Stretching zero-point energy of bromosilane

Consider the 4 bonds of bromosilane (SMILES [SiH3]Br), leaving out all other motion: 1 is Si–Br (2.243 Å, a = 1.4 Å⁻¹); 2, 3 and 4 are Si–H (1.487 Å, a = 1.47 Å⁻¹). With Δrᵢ a bond's extension and aᵢ its Morse parameter, let xᵢ = aᵢΔrᵢ ∈ ℝ, pᵢ = −i∂/∂xᵢ and yᵢ = 1 − exp(−xᵢ). Wilson's kinetic matrix and B3LYP/def2-SVP force constants, rounded and without couplings under 0.4%, give symmetric matrices g and f. In cm⁻¹, H = p·gp + y·fy, with

p·gp = 1.6p₁² + 37.4(p₂² + p₃² + p₄²) − 0.8(p₁p₂ + p₁p₃ + p₁p₄) − 0.9(p₂p₃ + p₂p₄ + p₃p₄),
y·fy = 30200y₁² + 33900(y₂² + y₃² + y₄²) + 930(y₁y₂ + y₁y₃ + y₁y₄) + 570(y₂y₃ + y₂y₄ + y₃y₄).

Bound its lowest eigenvalue E. All claims are about this model, not about experiment.

Bounds, including any figure marked "at least", are rounded outwards (lower ones down, upper ones up); within lower bounds, ε and d·η/2 are rounded up, and the bonds' energies down, while the full N is shrunk slightly. The percentages below come from the printed numbers.

Uncoupled, each bond would be a Morse oscillator with energy √(gᵢᵢfᵢᵢ) − gᵢᵢ/4, in all 219.4181 + 3·1116.6429 = 3569.3468. Since |2gᵢⱼpᵢpⱼ| ≤ ε(gᵢᵢpᵢ² + gⱼⱼpⱼ²) for ε = |gᵢⱼ|/√(gᵢᵢgⱼⱼ), and likewise for f, paying for the cross terms leaves the shares (0.844, 0.922, 0.922, 0.922) of the gᵢᵢ and (0.955, 0.967, 0.967, 0.967) of the fᵢᵢ. So E ≥ 197.01 + 3·1054.57 = 3360.72, and with one quantum in bond 1 the next level is at least 3752.72.

Completing a square with any vector field F(x) gives p·gp ≥ div F − F·g⁻¹F. Take F = N(y − η) for a matrix N with diagonal d, so that div F = Σdᵢ(1 − yᵢ), and put η = f⁻¹d/2. What remains is a quadratic form, and

E ≥ tr N − d·η/2 whenever f − Nᵀg⁻¹N ⪰ 0.

For N = diag(191.4, 1110.1, 1110.1, 1110.1) that matrix has the pivots 7110, 706, 532, 12.7, and E ≥ 3521.7 − 27.00. The choice N = √(gf) makes the matrix vanish. Its trace is half the sum of the harmonic frequencies 437.8, 2242.7, 2256.0, 2256.0, which before their rounding is at least 3596.2128. It has d = (218.79, 1125.81, 1125.81, 1125.81) and η = (0.00287, 0.0163, 0.0163, 0.0163), whose unrounded values give d·η/2 ≤ 27.8257. A rounded version that passes the test exactly is N = [218.78, −9.73, −9.73, −9.73; 3.65, 1125.79, −2.17, −2.17; 3.65, −2.17, 1125.79, −2.17; 3.65, −2.17, −2.17, 1125.79], which gives 3568.325.

From above, take the product of exp(−bᵢ(1 − mᵢ)xᵢ + bᵢyᵢ), with b = (137.4, 30.11, 30.11, 30.11) and means ⟨y⟩ = m = (0.00289, 0.0163, 0.0163, 0.0163). Its energy is 1771.24 (kinetic) + 1770.86 (variances) + 27.86 (m·fm). Ritz's method multiplies it by polynomials in y. Each distance below is to the best opposite bound, 3568.391318 or 3568.391339, relative to the anharmonic correction 27.8257.

method | bound | distance | time
N diagonal | ≥ 3494.70 | 265% | 20 ms
N full (16 entries) | ≥ 3568.3871 | 0.015% | 2 ms
degree 0 (1 function) | ≤ 3570.0 | 5.8% | 20 ms
degree 2 (15 functions) | ≤ 3568.413 | 0.078% | 30 ms
degree 4 (70 functions) | ≤ 3568.39143 | 0.00040% | 40 ms
degree 6 (210 functions) | ≤ 3568.391339 | 7.5×10⁻⁵% | 60 ms

Temple's inequality, with the variance 0.003648 at degree 6 and the next level's bound 3752.72, gives E ≥ 3568.391318. That beats the full N. So 3568.391318 ≤ E ≤ 3568.391339 for bromosilane, and the uncoupled value is too high by at least 0.95.

Forcing some entries of N to zero, and maximizing its trace again, shows what the 2 kinds of pair with the largest |NᵢⱼNⱼᵢ| are worth; the loss is the fall in the lower bound. Couplings are relative to the geometric mean of the diagonal, and the correlation of the y's is the Ritz state's.

pairs | bonds | in g | in f | correlation | loss
(1,2) (1,3) (1,4) | Si–Br, Si–H | −0.052 | 0.015 | −0.025 | 33
(2,3) (2,4) (3,4) | Si–H, Si–H | −0.012 | 0.008 | −0.010 | 13

For other masses, recalculate the full N, and the Ritz value at degree 6 with b and m adapted to the new g. A deuteron on bond 2 makes g₂₂ = 19.34 and 3256.2006 ≤ E ≤ 3256.2053.

Gaps and ratios use the printed bounds unless stated. Intermediate decimals and uncertified values are each rounded from full precision. The final lower bound is from Temple's inequality. The rounded N that is printed proves less.